Bounds from closed walks for the Hubbard model on the square lattice of plaquettes at n = 1

Spin-½ electrons move on an infinite two-dimensional lattice with sites A, B, C and D in each cell. Each cell's bonds, with the far end's cell offset in brackets, are of two types:
  α (in plaquettes): A–B, A–C, B–D, C–D, with t = 1
  β (between plaquettes): B–A(1,0), D–C(1,0), C–A(0,1), D–B(0,1), with t = 0.7
Each site has four bonds.

  H = −Σ_bonds t T_ij + Σ_sites U d_i,

with T_ij = Σ_σ (c†_iσ c_jσ + h.c.), n_i = n_i↑ + n_i↓ and d_i = n_i↑ n_i↓. Here U = 10. There is n = 1 electron per site, and e is the ground-state energy per site. What do closed walks prove about e and ⟨d⟩?

Bounds are rounded outwards (lower ones down, upper ones up). Gaps come from the printed bounds, as does the percentage after “at least”, which is rounded down.

The Langer–Mattis bound. The lattice is bipartite, with A and D on one side and B and C on the other, so averaging over particle–hole conjugation makes every ⟨n_iσ⟩ = ½. Then b_iσ = (2n_i,−σ − 1)c_iσ has {b, b†} = 1 and ⟨{c, b†}⟩ = 0, so c and b obey Pauli's principle as two orbitals would. Since d = (c†b + b†c)/4 + n_σ/2, H is quadratic in them apart from U/4 per site, and a level ε of the hopping matrix gives the block [[ε, 1.25], [1.25, 0]] for each spin. Filling the negative levels gives
  e ≥ 2.5 − avg √(ε² + 6.25),
where avg is the mean over that matrix's spectrum. The Fermi sea in a staggered magnetic field ±Δ has ⟨d_i⟩ = ¼ − m_i², m_i being its staggered shift of ⟨n_i↑⟩. With |U|m² ≥ 2Δm − Δ²/|U|,
  e ≤ 2.5 + Δ²/10 − avg √(ε² + Δ²).

At wave vector k the levels solve ε⁴ − (5.96 + 2.8 cos k₁ + 2.8 cos k₂)ε² + 1.96 + 0.98 cos 2k₁ − 1.96 cos(k₁ + k₂) − 1.96 cos(k₁ − k₂) + 0.98 cos 2k₂ = 0. Let w count the walks of j steps to each site, weighted by the product of their t. Then Σw², averaged over the start, is M_2j = avg ε^2j.
  From A (and likewise B, C and D), by j:
    1: 1 on B, C; 0.7 on B(−1,0), C(0,−1). Σw² = 2.98.
    2: 2.98 on A; 2 on D; 1.4 on D(−1,0), D(0,−1); 0.98 on D(−1,−1); 0.7 on A(−1,0), A(0,−1), A(0,1), A(1,0). Σw² = 19.7208.
    3: 6.45 on B, C; 4.872 on B(−1,0), C(0,−1); 2.1 on C(−1,0), B(0,−1), B(0,1), C(1,0); 1.47 on B(−1,−1), C(−1,−1), B(−1,1), C(1,−1); 0.7 on C(0,1), B(1,0); 0.49 on B(−2,0), C(0,−2). Σw² ≈ 158.42.
    4: 19.7208 on A; 15.84 on D; 12.516 on D(−1,0), D(0,−1); 9.7608 on D(−1,−1); 8.344 on 4 sites; 2.94 on 4 sites; 2.8 on D(0,1), D(1,0); 1.96 on 4 sites; 1.372 on D(−2,−1), D(−1,−2); 0.49 on 4 sites. Σw² ≈ 1397.2.
Carried on to j = 6, this gives M_2 = 2.98, M_4 = 19.7208, M_6 ≈ 158.42, M_8 ≈ 1397.2, M_10 ≈ 13039 and M_12 ≈ 126360. Numbers marked ≈ are rounded from exact fractions, which the later steps use.

In x = ε², the square root has negative even derivatives and positive odd ones. So Gauss's quadrature overestimates its mean, and Radau's, with an extra node at x = 0, underestimates it.
  One Gauss node, at M_2: e ≥ 2.5 − √(2.98 + 6.25) ≥ −0.5381.
  One Radau node, at M_4/M_2 ≈ 6.6177 with weight M_2²/M_4 ≈ 0.45031, and Δ = 4.7: 2.5 + 2.209 − (0.54969) × 4.7 − (0.45031)√(6.6177 + 22.09) gives e ≤ −0.2872.
More nodes are zeros of the orthogonal polynomials P_(j+1) = εP_j − a_j P_(j−1), with a_j = 2.98, 27101/7450, ≈2.5751, ≈3.3036, ≈2.8009, ≈2.8147. An equation with ≈ has rounded coefficients, and the nodes solve the exact one. Each sum is of weight × square root, and its bound is certified from unrounded values.
  Gauss, to M_6: x² − 9.1928x + 7.6737 ≈ 0 at 0.92855 and 8.26425; 0.72035 × 2.67928 + 0.27965 × 3.80976 ≈ 2.99542, so e ≥ −0.4955.
  Radau, to M_8, Δ = 4.7: x² − 12.496x + 29.536 ≈ 0 at 3.16535 and 9.33105; 0.40688 × 4.70000 + 0.41430 × 5.02547 + 0.17882 × 5.60545 ≈ 4.99675, so e ≤ −0.2877.
  Gauss, to M_10: x³ − 15.297x² + 55.285x − 21.494 ≈ 0 at 0.44106, 4.88940 and 9.96689; 0.57066 × 2.58671 + 0.30544 × 3.33757 + 0.12390 × 4.02702 ≈ 2.99451, so e ≥ −0.4946.
  Radau, to M_12, Δ = 4.7: x³ − 18.112x² + 90.458x − 104.63 ≈ 0 at 1.65491, 6.11048 and 10.34664; 0.32329 × 4.70000 + 0.34762 × 4.87287 + 0.23612 × 5.31041 + 0.09297 × 5.69532 ≈ 4.99676, so e ≤ −0.2877.
Walks of 16, 24 or 32 steps give −0.4945 ≤ e ≤ −0.2877, in <0.1 s. By Radau's rule the lower formula is at most −0.4944.

Anderson's bound instead spreads one cell of H − μN over equivalent terms of an operator h on the sites A00 B00 C00 D00 B01 C10, numbered from 1, and takes its lowest level over all particle numbers. Sites are named by position, so B10 is site B of cell (1,0). The best weights, at μ = 5.23, round to
  h = −0.53(T_12 + T_13)/2 − 3.47(T_24 + T_34)/2 − 2.8(T_45 + T_46)/2 + 0.42 d_1 + 6.83(d_2 + d_3)/2 + 30.82 d_4 + 1.93(d_5 + d_6)/2 − 0.36 n_1 − 3.72(n_2 + n_3)/2 − 15.56 n_4 − 1.28(n_5 + n_6)/2.
With 0, 1, 2, … electrons the lowest levels are about 0.00, −16.23, −19.36, −20.95, −21.80, −22.37, −22.793, −22.68, −22.42, −21.88, −20.60, −17.77, −1.84. The proved minimum gives e ≥ [−22.7930 + 5.23 × 4]/4 ≥ −0.4683.
Below, U varies, and the best bounds' gap is relative to |upper bound|.
U | Langer–Mattis | cluster | upper bound | gap
2.5 | −0.9863 | −1.1866 | −0.8309 | 19%
5 | −0.7531 | −0.8449 | −0.5261 | 43%
10 | −0.4945 | −0.4683 | −0.2877 | 63%
20 | −0.2809 | −0.2202 | −0.1475 | 49%
40 | −0.1467 | −0.1033 | −0.0743 | 39%
The cluster is better at U = 10, 20 and 40. At large U the two formulas tend to −5.96/|U| and −2.98/|U|.

At U = 10, a matrix-product state of bond dimension 120 on independent strips improves the upper bound to −0.3173, so at least 14% of the gap between the two 32-step bounds lies on the upper side. Thus −0.4683 ≤ e ≤ −0.3173. The lower bound comes from the cluster, as worked above. Since e is concave in U with slope ⟨d⟩, the chord to U = 20 gives ⟨d⟩ ≥ (−0.2202 + 0.3173)/10 ≥ 0.009, and that to U = 5 gives ⟨d⟩ ≤ (−0.3173 + 0.7531)/5 ≤ 0.088. Uncertified, the lower formula's slope is 0.036, and the best trial state has 0.027.